Free energy of the spin-½ Heisenberg antiferromagnet in a field on the stacked honeycomb lattice at T = 5

The infinite stacked honeycomb lattice has sites A and B in each cell (x,y,z). The bonds are A–A(0,0,1), A–B, A–B(−1,0,0), A–B(0,−1,0), B–B(0,0,1) and their translates, where a bare letter means cell 0. Each site has Pauli matrices σ = (X, Y, Z), and H is the sum of σᵢ·σⱼ over bonds and −Zᵢ over sites. Bound f = −T ln tr e^(−H/T) per site.

Bounds are rounded outwards (lower ones down, upper ones up). Gaps and their scale Δ come from the printed numbers, and Δ is rounded up.

Cover the lattice with copies of a tile of N sites. The product of their Gibbs states gives Nf ≤ −T ln tr e^(−H_tile/T) + ⟨cut bonds⟩ (Gibbs–Bogoliubov). For a lower bound, put bonds related by H's symmetries in one class, and divide each coupling in the tile by the share of its class that the tiles keep. H is then the mean of that tiling's symmetric images, and as f is concave in H, Nf is at least the scaled tile's free energy.

The tile 1 = A, 2 = B has these levels, with Sᶻ = ΣZᵢ/2.
total spin 0: −3
total spin 1: 1
These are without the field, which adds −2 Sᶻ.
The trace is e^(3/5) + e^(1/5) + e^(−1/5) + e^(−3/5) ≈ 4.411, and the cut bonds add 0.093, so f ≤ −3.6637. It lacks a class of bond, and so gives no lower bound.

The tile 1 = A(0,0,−1), 2 = B(0,0,−1), 3 = A, 4 = B, repeated by (1,0,0), (0,1,0) and (0,0,2), has these levels.
total spin 0: −8, 0
total spin 1: −4, 0 (×2)
total spin 2: 4
These are without the field, which adds −2 Sᶻ.
The trace is e^(8/5) + e^(6/5) + e^(4/5) + 3e^(2/5) + 4 + … ≈ 21.938, and the cut bonds add 0.0921, so f ≤ −3.8372. Scaling 1–2, 3–4 by 3 and 1–3, 2–4 by 2 makes the trace e^(4.12) + e^(12/5) + e^(2) + e^(8/5) + e^(4/5) + … ≈ 93.23, so f ≥ −5.6689.

The tile 1 = A(0,0,−1), 2 = B(0,0,−1), 3 = A, 4 = B, 5 = A(0,0,1), 6 = B(0,0,1), repeated by (1,0,0), (0,1,0) and (0,0,3), has these levels.
total spin 0: the characteristic polynomial has the factor E³ + 15E² + 27E − 51, and the levels are −12.518, −5, −3.611, −1, 1.128
total spin 1: the characteristic polynomial has the factor E⁴ + 10E³ − 8E² − 138E + 7, and the levels are −9.241, −2 − √17, −5, −4.296, −3, 0.051, 1, −2 + √17, 3.486
total spin 2: −3, 1 (×2), 3, 5
total spin 3: 7
These are without the field, which adds −2 Sᶻ.
With them unrounded, the trace is e^(2.50) + e^(2.25) + e^(1.85) + e^(1.62) + e^(1.45) + … ≈ 108.92, and the cut bonds add 0.1179, so f ≤ −3.8891. Scaling 1–2, 3–4, 5–6 by 3 and 1–3, 2–4, 3–5, 4–6 by 3/2 makes the trace e^(5.94) + e^(4.43) + e^(4.03) + e^(3.63) + e^(3.56) + … ≈ 748.89, so f ≥ −5.5155.

These are the bounds from the most compact tiles found, with times that leave out that search.
N | bonds kept | f ≥ | f ≤ | time
2 | 1 of 5 | – | −3.6637 | 0.01 s
4 | 4 of 10 | −5.6689 | −3.8372 | 0.02 s
6 | 7 of 15 | −5.5155 | −3.8891 | 0.04 s
8 | 10 of 20 | −5.1140 | −3.9157 | 0.07 s
10 | 13 of 25 | −5.0600 | −3.9301 | 0.3 s
12 | 18 of 30 | −4.8842 | −3.9948 | 4 s

Now order the sites by z, then y, then x, then letter. Give each a shield, a few earlier sites, and let h be its bonds to earlier sites plus its field. By strong subadditivity, f is at least the mean over sites of ⟨h⟩ − T[S(site and shield) − S(shield)]. Each term alone is at least −T ln λmax(R), where R is e^(−h/T) traced over the site.
A has the earlier neighbours B(−1,0,0), B(0,−1,0), A(0,0,−1), and R has eigenvalues 2.093 (×2), 2.268 (×2), 2.489, 2.675, 2.865, 3.060. Its shield then grows by B(0,0,−1), B(1,−1,0).
B has the earlier neighbours A, B(0,0,−1), and R has eigenvalues 2.040, 2.241, 2.420, 2.604. Its shield then grows by B(1,−1,0), A(0,1,−1), A(1,0,−1).
So −(5/2) ln(3.060 × 2.604) gives f ≥ −5.19. The Markov entropy decomposition instead minimizes that mean over density matrices that agree wherever their images under H's symmetries overlap, with shields grown to k sites. Its gap to the best tiling's f ≤ −3.9948 is given relative to Δ = 0.921, the most that the best lower bound lets f lie below −T ln 2.
k | unknown averages | f ≥ | gap/Δ | time
2 | 27 | −4.7008 | 77% | 0.2 s
3 | 54 | −4.5820 | 64% | 0.3 s
4 | 185 | −4.4212 | 46% | 1 s
5 | 855 | −4.3866 | 43% | 8 s

These are some uncertified averages in the density matrices that attain those bounds, with a dash where none of them holds the sites.
average | k = 2 | k = 3 | k = 5
⟨XX⟩ on A, A(0,0,1) | −0.314 | −0.305 | −0.254
⟨ZZ⟩ on A, A(0,0,1) | −0.303 | −0.294 | −0.244
⟨XX⟩ on A, B | −0.315 | −0.285 | −0.249
⟨ZZ⟩ on A, B | −0.304 | −0.274 | −0.239
⟨Z⟩ on A | 0.070 | 0.073 | 0.076
⟨ZZ⟩ on B(−1,0,0), B(0,−1,0) | 0.329 | 0.166 | 0.116
⟨ZZ⟩ on B(−1,0,0), A(0,0,−1) | 0.329 | 0.288 | 0.136
⟨ZZ⟩ on A, B(1,−1,0) | – | −0.379 | −0.073
⟨ZZ⟩ on B(0,0,−1), B(1,−1,0) | – | −0.343 | −0.239

With translations as the only lattice symmetry, k = 4 gives −4.4800. For comparison, the high-temperature series −T ln 2 − (17/4)T⁻¹ − (31/24)T⁻³ is no bound. It is set beside the bounds on f here.
T | k = 4 ≥ | tiles ≤ | series
20 | −14.078 | −13.998 | −14.076
10 | −7.375 | −7.200 | −7.358
5 | −4.422 | −3.994 | −4.326
5/2 | −3.686 | −2.721 | −3.516
5/4 | −3.819 | −2.408 | −4.928